Closed-form bounds for a C₂₃H₁₇ radical with four hexagons in the Hubbard model

The molecule is C₂₃H₁₇, with the SMILES [CH](c1ccccc1)c1ccc2ccccc2c1-c1ccccc1. Its 23 carbons, numbered in that order, have one π orbital each, and the 26 bonds are 1–2–…–7, 8–9–…–23, 1–8, 2–7, 8–17, 11–16 and 18–23. The Hamiltonian is H = −t Σ hᵢⱼ + U Σ nᵢ↑nᵢ↓, where hᵢⱼ = Σσ (c†ᵢσ cⱼσ + h.c.) hops along a bond. Here t = 1 and U = 2, so energies are in units of t.

We bracket E₀, the lowest energy of this finite lattice model with 23 π electrons, from the bond graph and its spectrum. Working figures are rounded, while bounds come from interval arithmetic.

Bounds are rounded outwards (lower ones down, upper ones up), and working figures to the nearest. Gaps and percentages come from the printed bounds, and a percentage after “at least” is rounded down.

The graph is bipartite, with the 12 atoms 1, 3, 5, 7, 9, 11, 13, 15, 17, 19, 21 and 23 on one sublattice and 11 on the other, so by Lieb's theorem the ground state has spin 1/2. Its adjacency matrix A has one zero eigenvalue, and the others are ±x, where y = x² solves y¹¹ − 26y¹⁰ + 290y⁹ − … − 428 = 0. So x = 2.4651, 2.1340, 2.0550, 1.7469, 1.4142, 1.3237, 1 (four times) and 0.5852. Dropping the repulsion gives E₀ ≥ −2Σx ≥ −31.449.

Langer and Mattis's bound splits H − 11.5 by spin, into two copies of Tσ + 0.5Σsᵢ(nᵢσ − ½), where Tσ is one spin's hopping and sᵢ = 2nᵢ,−σ − 1 = ±1 is conserved. With s the diagonal matrix of those signs, each is at least −½tr√(A² + 0.25 − 0.5(As + sA)). Changing sign on one sublattice reverses only the last term, so by concavity it can be dropped:
E₀ ≥ 11.5 − tr√(A² + 0.25) ≈ 11.5 − 2(2.5153 + 2.1918 + 2.1150 + 1.8170 + 1.5000 + 1.4150 + 4×1.1180 + 0.7697) − 0.5 = −22.5916, and the certified bound is E₀ ≥ −22.592.

Counting closed walks avoids the eigenvalues. From tr A² = 52, Jensen's inequality gives E₀ ≥ 11.5 − 23√(52/23 + 0.25) ≥ −24.946. The graph has 26 bonds, 35 two-bond paths, 48 three-bond paths, six three-armed stars and four 6-cycles, so tr A⁴ = 2×26 + 4×35 = 192 and tr A⁶ = 2×26 + 12×35 + 6×48 + 12×6 + 12×4 = 880. The Gauss rule with these moments of y = x² has nodes at the roots of 107y² − 641y + 556, 1.0522 and 4.9384, with weights 15.8467 and 7.1533. It can only overestimate √(y + 0.25), whose fourth derivative is negative, so E₀ ≥ −22.878, which recovers 88% of the 2.354 that Jensen lost.

For upper bounds, let the two spins fill the negative levels of −A with opposite staggered potentials ±Δ. At Δ = 0.2, with ω = √(x² + Δ²), each eigenvalue ±x contributes −x²/ω to the hopping energy and Δ/ω to the total staggered moment.

x | eigenvalues | ω | x²/ω | Δ/ω
2.4651 | 2 | 2.4732 | 2.4570 | 0.0809
2.1340 | 2 | 2.1434 | 2.1246 | 0.0933
2.0550 | 2 | 2.0647 | 2.0453 | 0.0969
1.7469 | 2 | 1.7583 | 1.7356 | 0.1137
1.4142 | 2 | 1.4283 | 1.4002 | 0.1400
1.3237 | 2 | 1.3387 | 1.3089 | 0.1494
1.0000 | 8 | 1.0198 | 0.9806 | 0.1961
0.5852 | 2 | 0.6184 | 0.5538 | 0.3234
0.0000 | 1 | 0.2000 | 0.0000 | 1.0000

The hopping energy is −31.0956, and the moment per atom is m = 0.19843. Each atom's double occupancy is (1 − mᵢ²)/4, and uneven moments only lower the total, so this spin-density wave's repulsion is at most 11.5(1 − m²) ≈ 11.0472, and E₀ ≤ −20.048. A self-consistent unrestricted determinant reaches −20.107, with |n↑ − n↓| = 0.53 (1), 0.26 (17), 0.22 (3, 7), 0.20 (5), 0.19 (9), 0.18 (10), 0.16 (8), 0.15 (4, 6, 15), 0.14 (2, 12), 0.13 (13), 0.12 (11, 14, 19, 23), 0.11 (21), 0.10 (16) and 0.08 (18, 20, 22) on the atoms in brackets.

A product of singlets puts the six-electron ground state on the hexagons {2, 3, 4, 5, 6, 7}, {8, 9, 10, 11, 16, 17} and {18, 19, 20, 21, 22, 23} (at most −5.4094 each) and the two-electron one on 12–13 and 14–15 (1 − √5 = −1.2361 each), and leaves one electron on atom 1. The other six bonds average to zero, so E₀ ≤ −18.700.

With the unrestricted determinant, −22.592 ≤ E₀ ≤ −20.107, a gap of 12% of that state's binding energy from separate atoms. A matrix-product state of bond dimension 200 reaches −21.520, so at least 56% of that gap is on the upper side. Redoing the closed-form constructions at other U gives:

U | E₀ ≥ | ≤ spin-density wave | ≤ product of singlets | gap to the best of these
0.5 | −28.840 | −28.578 | −25.356 | 0.92%
1 | −26.508 | −25.715 | −22.926 | 3.1%
4 | −17.044 | −12.011 | −12.662 | 35%
8 | −10.997 | −6.360 | −7.088 | 55%
16 | −6.171 | −3.231 | −3.673 | 68%